Replacing the long-range repulsion in a C₁₂H₁₂ non-Kekulé diradical with one octagon by a short-range lower bound

The molecule is C₁₂H₁₂, with the SMILES [CH2]C1=CC=CC(=C)C([CH2])=CC1=C. Its 12 carbons, numbered in that order, have one π orbital each, and the 12 bonds are 1–2–…–7, 8–9, 10–11–12, 2–11, 6–8 and 8–10. The Hamiltonian is H = −t Σ hᵢⱼ + U Σ nᵢ↑nᵢ↓ + Σ Vᵢⱼ(nᵢ − 1)(nⱼ − 1), where hᵢⱼ = Σσ (c†ᵢσ cⱼσ + h.c.) hops along a bond. Here t = 2.4 eV and U = 11.26 eV. The geometry is idealized as flat, with bonds of 1.4 Å, regular rings and radial bonds from the rings. The last sum has each pair of atoms once. At r Å apart, Vᵢⱼ is Ohno's form U/√(1 + (Ur/14.4)²) rounded to 0.01 eV, which at the shortest distances gives 7.59 eV at 1.40 Å, 5.42 eV at 2.33 Å and 5.17 eV at 2.472 Å.

E₀ is the lowest energy of this finite Pariser–Parr–Pople model with 12 π electrons. How much of the repulsion can a short-range model keep, while staying below it as an operator?

Bounds are rounded outwards (lower ones down, upper ones up), and the uniform repulsion W is rounded down. Errors come from the printed numbers.

Up to one-body terms the repulsion is ½Σᵢⱼ Vᵢⱼnᵢnⱼ, with Vᵢᵢ = U. Some of its rows are:
atom 1: 11.26, 7.59, 5.42, 3.67, 2.95, 2.76, 2.19, 2.95, 2.36, 3.67, 5.42, 5.17
atom 2: 7.59, 11.26, 7.59, 4.99, 3.98, 3.72, 2.76, 3.98, 2.95, 4.99, 7.59, 5.42
atom 3: 5.42, 7.59, 11.26, 7.59, 4.99, 3.98, 2.95, 3.72, 2.76, 3.98, 4.99, 3.67
atom 4: 3.67, 4.99, 7.59, 11.26, 7.59, 4.99, 3.67, 3.98, 2.95, 3.72, 3.98, 2.95
atom 8: 2.95, 3.98, 3.72, 3.98, 4.99, 7.59, 5.42, 11.26, 7.59, 7.59, 4.99, 3.67
atom 9: 2.36, 2.95, 2.76, 2.95, 3.67, 5.42, 5.17, 7.59, 11.26, 5.42, 3.67, 3.04

Put xᵢ = nᵢ − 1, so that Σxᵢ = 0; all eigenvalues below are on such neutral vectors. If V − W is positive semidefinite on them, dropping ½x·(V − W)x can only lower the energy. This is Onsager's argument, and it leaves the repulsion W and a one-body potential. The simpler model's ground state, tried in the full H, also gives an upper bound. A uniform on-site W can be as large as V's least eigenvalue, 1.666 eV, whose charge pattern is (0.11, −0.39, 0.27, −0.25, 0.27, −0.39, 0.11, 0.41, −0.11, −0.33, 0.41, −0.11). With W = 1.66 eV, the dropped term's mean in H's numerical ground state is spread over V's eigenvectors as follows.

eigenvalue v | ⟨x²⟩ along it | ½(v − 1.66)⟨x²⟩
1.666 | 0.6617 | 0.002
1.993 | 0.6150 | 0.102
2.336 | 0.5979 | 0.202
3.540 | 0.4817 | 0.453
3.629 | 0.4546 | 0.448
4.938 | 0.3437 | 0.563
5.466 | 0.3266 | 0.622
7.558 | 0.1629 | 0.480
7.905 | 0.1915 | 0.598
14.593 | 0.0657 | 0.425
19.342 | 0.0698 | 0.617

A small semidefinite program then chooses, for each of three ranges, a W that is positive semidefinite on neutral vectors and makes that mean nearly least, and V − W ⪰ 0 is checked exactly after rounding. The table has one entry of each symmetry class where some W isn't 0.

atom or pair | V | W on-site | W up to one bond | W up to two bonds
1 | 11.26 | 4.69 | 5.37 | 5.03
2 | 11.26 | 0.44 | 3.68 | 4.40
3 | 11.26 | 2.90 | 3.82 | 6.95
4 | 11.26 | 1.20 | 5.87 | 7.13
8 | 11.26 | 0.66 | 3.83 | 5.09
9 | 11.26 | 4.31 | 4.04 | 6.14
10 | 11.26 | 3.29 | 3.34 | 6.21
1–2 | 7.59 | 0 | 1.23 | 1.31
2–3 | 7.59 | 0 | 0.76 | 2.41
2–11 | 7.59 | 0 | 1.19 | 1.43
3–4 | 7.59 | 0 | 1.89 | 3.58
8–9 | 7.59 | 0 | 0.87 | 2.21
8–10 | 7.59 | 0 | 0.84 | 2.47
1–3 | 5.42 | 0 | 0 | 1.00
1–11 | 5.42 | 0 | 0 | −0.07
2–4 | 4.99 | 0 | 0 | 0.44
2–10 | 4.99 | 0 | 0 | 0.22
2–12 | 5.42 | 0 | 0 | −0.07
3–5 | 4.99 | 0 | 0 | 1.34
3–11 | 4.99 | 0 | 0 | 0.28
8–11 | 4.99 | 0 | 0 | 0.47
9–10 | 5.42 | 0 | 0 | 1.33

Each interacting model's energy is certified by Barta's inequality in Lieb's cone of spin-reflection-positive states, in about 6.9 s. The best determinant found, which breaks spin symmetry with |n↑ − n↓| up to 0.60, gives −22.883 eV, which is 1.405 eV above the last row's upper bound. Errors are measured from that bound, as shares of this correlation energy.

W | largest eigenvalue of V − W | dropped term's mean in H's state | Σ⟨nᵢ↑nᵢ↓⟩ in the simpler model | E₀ ≥ | E₀ ≤ | lower bound's error
none (Hartree) | 19.34 | 7.808 | degenerate | −34.194 | – | 705%
uniform on-site | 17.68 | 4.512 | 2.50 | −29.749 | −22.962 | 389%
on-site | 16.96 | 3.314 | 2.28 | −28.181 | −23.507 | 277%
up to one bond | 13.37 | 1.619 | 2.17 | −26.115 | −24.012 | 130%
up to two bonds | 11.23 | 0.782 | 2.08 | −25.142 | −24.197 | 61%
all of V | 0.00 | 0.000 | 1.99 | −24.289 | −24.288 | –

Cutting V off in the fluctuations x, while keeping the one-body potential, isn't safe. Taking U alone or U and the bonds' Vᵢⱼ as W leaves least eigenvalues of −9.59 and −9.69 eV in V − W, and gives energies of about −14.161 and −32.611 eV, the first of which is above E₀.